Four particles on a line with contact forces, of masses 1, 1, 3 and 3

In the 1D continuum (ħ = 1), four particles with masses 1, 1, 3 and 3 have
H = p₁²/2 + p₂²/2 + p₃²/6 + p₄²/6 − 2δ(x₁₂) − 6δ(x₁₃) − δ(x₁₄) − 6δ(x₂₃) − 6δ(x₂₄).
E is the bottom of the spectrum at zero total momentum, with no exchange symmetry imposed. Here xᵢⱼ = xᵢ − xⱼ.

Final and intermediate bounds are rounded outwards (lower ones down, upper ones up). Percentage gaps come from the printed bounds.

1. Pairs. If the momentum k is conjugate to a separation x, the lowest level of ak² − gδ(x) is −g²/(4a). A sum of such terms is at least the sum of their minima, and repulsions can be dropped. If each particle splits its kinetic energy equally among its attractive pairs, they get a = 1/3, 1/4, 1/4, 1/4, 1/4, and E ≥ −(4/(1/3) + 3·36/(1/4) + 1/(1/4))/4 = −112.

2. Local energy. The kinks of ψ = exp(−(1/4)(4|x₁₂| + 18|x₁₃| + 3|x₁₄| + 18|x₂₃| + 18|x₂₄|)) cancel every δ. With the particles in a given order, ψ decays along each gap at a rate that sums the coefficients across it. Let Q = Σ (change of rate at a particle)²/(its mass). With rates in units of 1/4, Hψ/ψ = −(1/32)Q. Up to symmetry the orders are
1234: rates 25, 57, 21; Q = 25² + 32² + 36²/3 + 21²/3 = 2228
1243: rates 25, 57, 36; Q = 25² + 32² + 21²/3 + 36²/3 = 2228
1324: rates 25, 25, 21; Q = 25² + 4² + 21²/3 = 788
1342: rates 25, 25, 40; Q = 25² + 15²/3 + 40² = 2300
1423: rates 25, 40, 36; Q = 25² + 15²/3 + 4² + 36²/3 = 1148
1432: rates 25, 40, 40; Q = 25² + 15²/3 + 40² = 2300
2134: rates 40, 57, 21; Q = 40² + 17² + 36²/3 + 21²/3 = 2468
2143: rates 40, 57, 36; Q = 40² + 17² + 21²/3 + 36²/3 = 2468
2314: rates 40, 40, 21; Q = 40² + 19² + 21²/3 = 2108
2413: rates 40, 25, 36; Q = 40² + 15²/3 + 11² + 36²/3 = 2228
3124: rates 36, 25, 21; Q = 36²/3 + 11² + 4² + 21²/3 = 716
3214: rates 36, 40, 21; Q = 36²/3 + 4² + 19² + 21²/3 = 956
By Barta's inequality a worst order, 2134, gives E ≥ −(1/32)·2468 = −617/8 ≥ −77.13.

3. The same ψ as a trial state. An order's weight is its relative multiplicity (1 unless marked) over the product of its rates:
Σ weights = 1/29925 + 1/51300 + 1/13125 + 1/25000 + 1/36000 + 1/40000 + 1/47880 + 1/82080 + 1/33600 + 1/36000 + 1/18900 + 1/30240 ≤ 0.00039847,
Σ weights·Q = 2228/29925 + 2228/51300 + 788/13125 + 2300/25000 + 1148/36000 + 2300/40000 + 2468/47880 + 2468/82080 + 2108/33600 + 2228/36000 + 716/18900 + 956/30240 ≥ 0.63504,
so E ≤ −(1/32)·0.63504/0.00039847 ≤ −49.80.

Result: −77.13 ≤ E ≤ −49.80. Relative to the trial state's total binding, 49.80, the gaps are 125% (equal shares) and 54.9% (local energy). Orders equivalent to 2134 hold 5.2% of ψ², and those equivalent to 1324, with the largest weight, hold 19.1%.

The same argument bounds each pair of fragments. Their largest Q add up to one of these values, each shown for one split:
234 and 1: 36² + 18²/3 + 18²/3 = 1512
134 and 2: 21² + 18²/3 + 3²/3 = 552
124 and 3: 22² + 1² + 21²/3 = 632
123 and 4: 22² + 14² + 36²/3 = 1112
34 and 12: 4² + 4² = 32
24 and 13: 18² + 18²/3 + 18² + 18²/3 = 864
23 and 14: 18² + 18²/3 + 3² + 3²/3 = 444
So the break-up threshold is at least −(1/32)·1512 = −47.25, and the cluster is bound by at least 2.55.

Second case. Four particles with masses 1, 3, 3 and 1 have
H = p₁²/2 + p₂²/6 + p₃²/6 + p₄²/2 − δ(x₁₂) − 2δ(x₁₃) − 2δ(x₁₄) + δ(x₂₃) − 2δ(x₂₄) − 6δ(x₃₄).

1. Pairs. If each particle splits its kinetic energy equally among its attractive pairs, they get a = 1/4, 1/4, 1/3, 1/4, 1/4, and E ≥ −(1/(1/4) + 2·4/(1/4) + 4/(1/3) + 36/(1/4))/4 = −48.

2. Local energy. The kinks of ψ = exp(−(1/4)(3|x₁₂| + 6|x₁₃| + 4|x₁₄| − 6|x₂₃| + 6|x₂₄| + 18|x₃₄|)) cancel every δ. With rates in units of 1/4, Hψ/ψ = −(1/32)Q. Up to symmetry the orders are
1234: rates 13, 10, 28; Q = 13² + 3²/3 + 18²/3 + 28² = 1064
1243: rates 13, 10, 18; Q = 13² + 3²/3 + 8² + 18²/3 = 344
1324: rates 13, 19, 28; Q = 13² + 6²/3 + 9²/3 + 28² = 992
1342: rates 13, 19, 3; Q = 13² + 6²/3 + 16² + 3²/3 = 440
1423: rates 13, 33, 18; Q = 13² + 20² + 15²/3 + 18²/3 = 752
1432: rates 13, 33, 3; Q = 13² + 20² + 30²/3 + 3²/3 = 872
2134: rates 3, 10, 28; Q = 3²/3 + 7² + 18²/3 + 28² = 944
2143: rates 3, 10, 18; Q = 3²/3 + 7² + 8² + 18²/3 = 224
2314: rates 3, 33, 28; Q = 3²/3 + 30²/3 + 5² + 28² = 1112
2413: rates 3, 19, 18; Q = 3²/3 + 16² + 1² + 18²/3 = 368
3124: rates 18, 19, 28; Q = 18²/3 + 1² + 9²/3 + 28² = 920
3214: rates 18, 33, 28; Q = 18²/3 + 15²/3 + 5² + 28² = 992
By Barta's inequality the worst order, 2314, gives E ≥ −(1/32)·1112 = −34.75.

3. The same ψ as a trial state.
Σ weights = 1/3640 + 1/2340 + 1/6916 + 1/741 + 1/7722 + 1/1287 + 1/840 + 1/540 + 1/2772 + 1/1026 + 1/9576 + 1/16632 = 727/95095 ≤ 0.0076450,
Σ weights·Q = 1064/3640 + 344/2340 + 992/6916 + 440/741 + 752/7722 + 872/1287 + 944/840 + 224/540 + 1112/2772 + 368/1026 + 920/9576 + 992/16632 ≥ 4.4056,
so E ≤ −(1/32)·4.4056/0.0076450 ≤ −18.00.

Result: −34.75 ≤ E ≤ −18.00. Relative to the trial state's total binding, 18.00, the gaps are 167% (equal shares) and 93.1% (local energy). Orders equivalent to 2314 hold 4.7% of ψ², and those equivalent to 2143, with the largest weight, hold 24.2%.

The same argument bounds each pair of fragments. Their largest Q (0 for one without attraction) add up to one of these values, each shown for one split:
234 and 1: 24²/3 + 24² = 768
134 and 2: 24²/3 + 2² + 22² = 680
124 and 3: 7² + 3²/3 + 10² = 152
123 and 4: 9² + 12²/3 + 3²/3 = 132
34 and 12: 18²/3 + 18² + 3² + 3²/3 = 444
24 and 13: 6²/3 + 6² + 6² + 6²/3 = 96
23 and 14: 4² + 4² = 32
So the break-up threshold is at least −(1/32)·768 = −24, which is too low for −18.00 to prove binding.

Third case. Four particles with masses 3, 3, 1 and 1 have
H = p₁²/6 + p₂²/6 + p₃²/2 + p₄²/2 − δ(x₁₂) − δ(x₁₄) − 2δ(x₂₃) − 2δ(x₂₄) + δ(x₃₄).

1. Pairs. If each particle splits its kinetic energy equally among its attractive pairs, they get a = 5/36, 1/3, 5/9, 11/36, and E ≥ −(1/(5/36) + 1/(1/3) + 4/(5/9) + 4/(11/36))/4 = −1677/220 ≥ −7.623.

2. Local energy. The kinks of ψ = exp(−(1/4)(6|x₁₂| + 3|x₁₄| + 6|x₂₃| + 6|x₂₄| − 2|x₃₄|)) cancel every δ. With rates in units of 1/4, Hψ/ψ = −(1/32)Q. Up to symmetry the orders are
1234: rates 9, 15, 7; Q = 9²/3 + 6²/3 + 8² + 7² = 152
1243: rates 9, 15, 4; Q = 9²/3 + 6²/3 + 11² + 4² = 176
1324: rates 9, 13, 7; Q = 9²/3 + 4² + 6²/3 + 7² = 104
1342: rates 9, 13, 18; Q = 9²/3 + 4² + 5² + 18²/3 = 176
1423: rates 9, 10, 4; Q = 9²/3 + 1² + 6²/3 + 4² = 56
1432: rates 9, 10, 18; Q = 9²/3 + 1² + 8² + 18²/3 = 200
2134: rates 18, 15, 7; Q = 18²/3 + 3²/3 + 8² + 7² = 224
2143: rates 18, 15, 4; Q = 18²/3 + 3²/3 + 11² + 4² = 248
2314: rates 18, 10, 7; Q = 18²/3 + 8² + 3²/3 + 7² = 224
2413: rates 18, 13, 4; Q = 18²/3 + 5² + 9²/3 + 4² = 176
3124: rates 4, 13, 7; Q = 4² + 9²/3 + 6²/3 + 7² = 104
3214: rates 4, 10, 7; Q = 4² + 6²/3 + 3²/3 + 7² = 80
By Barta's inequality the worst order, 2143, gives E ≥ −(1/32)·248 = −7.75.

3. The same ψ as a trial state.
Σ weights = 1/945 + 1/540 + 1/819 + 1/2106 + 1/360 + 1/1620 + 1/1890 + 1/1080 + 1/1260 + 1/936 + 1/364 + 1/280 = 10/567 ≤ 0.017637,
Σ weights·Q = 152/945 + 176/540 + 104/819 + 176/2106 + 56/360 + 200/1620 + 224/1890 + 248/1080 + 224/1260 + 176/936 + 104/364 + 80/280 = 916/405 ≥ 2.2617,
so E ≤ −(1/32)·2.2617/0.017637 ≤ −4.007.

Result: −7.623 ≤ E ≤ −4.007. Relative to the trial state's total binding, 4.007, the gaps are 90.2% (equal shares) and 93.4% (local energy). Orders equivalent to 2143 hold 5.25% of ψ², and those equivalent to 3214, with the largest weight, hold 20.25%.

The same argument bounds each pair of fragments. Their largest Q (0 for one without attraction) add up to one of these values, each shown for one split:
234 and 1: 12²/3 + 8² + 4² = 128
134 and 2: 3²/3 + 5² + 2² = 32
124 and 3: 12²/3 + 3²/3 + 9² = 132
123 and 4: 6²/3 + 6² + 12²/3 = 96
34 and 12: 6²/3 + 6²/3 = 24
24 and 13: 6²/3 + 6² = 48
23 and 14: 6²/3 + 6² + 3²/3 + 3² = 60
So the break-up threshold is at least −(1/32)·132 = −4.125, which is too low for −4.007 to prove binding.